Bottom of the lowest band, from local energies, in a body-centred cubic lattice with space group I23

A particle in the infinite continuum has H = −∇² + V, where

V = −30 C₁
C₁ = sin 3x sin 2y sin z + cyclic

Lengths are in units of a/2π and energies of (2πħ/a)²/2m, for a cube of side a. Reciprocal vectors G = (h, j, l) have integer entries with h + j + l even, and |G|² = h² + j² + l². Bound the least energy E₀, which is measured from V's mean. “+ cyclic” adds the two images, under x → y → z → x, of all the terms before it in its sum.

Bounds and percentage ranges are rounded outwards (lower limits down, upper ones up). Percentages come from the printed numbers.

Term by term V ≥ −(30×3) = −90, and subdividing the cell proves V ≥ v = −50.9. To improve on E₀ ≥ −50.9, write H = (∇ + ∇S)†·(∇ + ∇S) + ε, with S real and periodic. Here ε = V + ∇²S − |∇S|² is the local energy of exp(−S). The first term is nonnegative and annihilates exp(−S), so min ε ≤ E₀ ≤ max ε (Barta).

Build S from C₁. Each symmetrized wave C below has −∇²C = tC, so its coefficient in ∇Cᵢ·∇Cⱼ is that in CᵢCⱼ times (tᵢ + tⱼ − t)/2.

wave | t | size at most
C₁ | 14 | 3
C₂ = cos 2x + cos 2y + cos 2z | 4 | 3
C₃ = cos 2x cos y cos z + cyclic | 6 | 3
C₄ = cos 3x cos 2y cos z + cyclic | 14 | 3
C₅ = cos 4x + cos 4y + cos 4z | 16 | 3
C₆ = cos 4x cos y cos z + cyclic | 18 | 3
C₇ = cos(4x + 2y) + cos(4x − 2y) + cyclic | 20 | 6
C₈ = cos 4x cos y cos 3z + cyclic | 26 | 3
C₉ = cos 5x cos y cos 2z + cyclic | 30 | 3
C₁₀ = cos 6x + cos 6y + cos 6z | 36 | 3
C₁₁ = cos 5x cos 3y cos 2z + cyclic | 38 | 3
C₁₂ = cos(6x + 2z) + cos(6x − 2z) + cyclic | 40 | 6
C₁₃ = cos 5x cos y cos 4z + cyclic | 42 | 3
C₁₄ = cos 5x cos 3y cos 4z + cyclic | 50 | 3
C₁₅ = cos(6x + 4y) + cos(6x − 4y) + cyclic | 52 | 6
C₁₆ = cos 6x cos 4y cos 2z + cyclic | 56 | 3

C₁² = 3/8 − (1/8) C₂ + (1/4) C₃ − (1/4) C₄ − (1/8) C₅ − (1/4) C₆ + (1/16) C₇ + (1/4) C₈ − (1/4) C₉ − (1/8) C₁₀ + (1/4) C₁₁ + (1/16) C₁₂ + (1/4) C₁₃ − (1/4) C₁₄ + (1/16) C₁₅ − (1/8) C₁₆, so |∇C₁|² = 21/4 − (3/2) C₂ + (11/4) C₃ − (7/4) C₄ − (3/4) C₅ − (5/4) C₆ + (1/4) C₇ + (1/4) C₈ + (1/4) C₉ + (1/2) C₁₀ − (5/4) C₁₁ − (3/8) C₁₂ − (7/4) C₁₃ + (11/4) C₁₄ − (3/4) C₁₅ + (7/4) C₁₆

For S = s₁C₁, ε has mean −5.25 s₁², and its terms include C₁ times −30 − 14 s₁.

The coefficient −15/7 would make ∇²S cancel V. Tuned for a term-by-term estimate, S = −0.33 C₁ gives
ε = −0.571725 − 25.38 C₁ + 0.16335 C₂ − 0.299475 C₃ + 0.190575 C₄ + 0.081675 C₅ + 0.136125 C₆ − 0.027225 C₇ − 0.027225 C₈ − 0.027225 C₉ − 0.05445 C₁₀ + 0.136125 C₁₁ + 0.0408375 C₁₂ + 0.190575 C₁₃ − 0.299475 C₁₄ + 0.081675 C₁₅ − 0.190575 C₁₆.
The waves add up to at most 82.43 in size, so E₀ ≥ −83.1, which is no better than v.

Tuned for the true minimum, S = −0.96 C₁ gives
ε = −4.8384 − 16.56 C₁ + 1.3824 C₂ − 2.5344 C₃ + 1.6128 C₄ + 0.6912 C₅ + 1.152 C₆ − 0.2304 C₇ − 0.2304 C₈ − 0.2304 C₉ − 0.4608 C₁₀ + 1.152 C₁₁ + 0.3456 C₁₂ + 1.6128 C₁₃ − 2.5344 C₁₄ + 0.6912 C₁₅ − 1.6128 C₁₆.
Subdivision proves −29.3 ≤ ε ≤ 29 everywhere.

Since min ε is concave in S, it can be maximized numerically, and then proved by subdivision. The listed waves join S in order of their terms' sizes in the last ε above. The shortfall is measured from the upper end of −22.28 ≤ E₀ ≤ −22.26, which Ritz's method and a Schur complement give in 444 fully symmetric functions (the ground state is positive, so it has that symmetry).

waves in S | rounded coefficient of C₁ | E₀ ≥ | relative shortfall | time
C₁ | −0.95 | −29.3 | 32% | 1.6 s
+ C₃, C₁₄ | −1.1 | −28.7 | 29% | 0.8 s
+ C₄, C₁₃, C₁₆ | −1.2 | −27.8 | 25% | 0.9 s
+ C₂, C₅, C₆, C₁₁, C₁₅ | −1.2 | −25.2 | 13% | 1.0 s
+ C₇, C₈, C₉, C₁₀, C₁₂ | −1.3 | −24.8 | 11% | 0.9 s

Second-order perturbation theory gives −30²×(3/8)/14 ≈ −24.107, which is provably too low, by 8.2% to 8.3% of |E₀|.

Scale V by λ, and compare the first row's bound and relative shortfall with those of the Schur complement on the 14 functions of least t, which lowers λV among the rest to a floor proved afresh for each λ. Barta's bounds use the unrounded coefficients.

λ | E₀ at most | floor of λV | rounded coefficient in S | Barta | Schur
0.25 | −1.61 | −12.8 | −0.39 | −4.08 (153%) | −1.78 (11%)
1 | −22.26 | −50.9 | −0.95 | −29.3 (32%) | −41.1 (85%)
4 | −142 | −204 | −2.1 | −156 (9.9%) | −223 (57%)

Barta's bound is the higher only at λ = 1 and 4.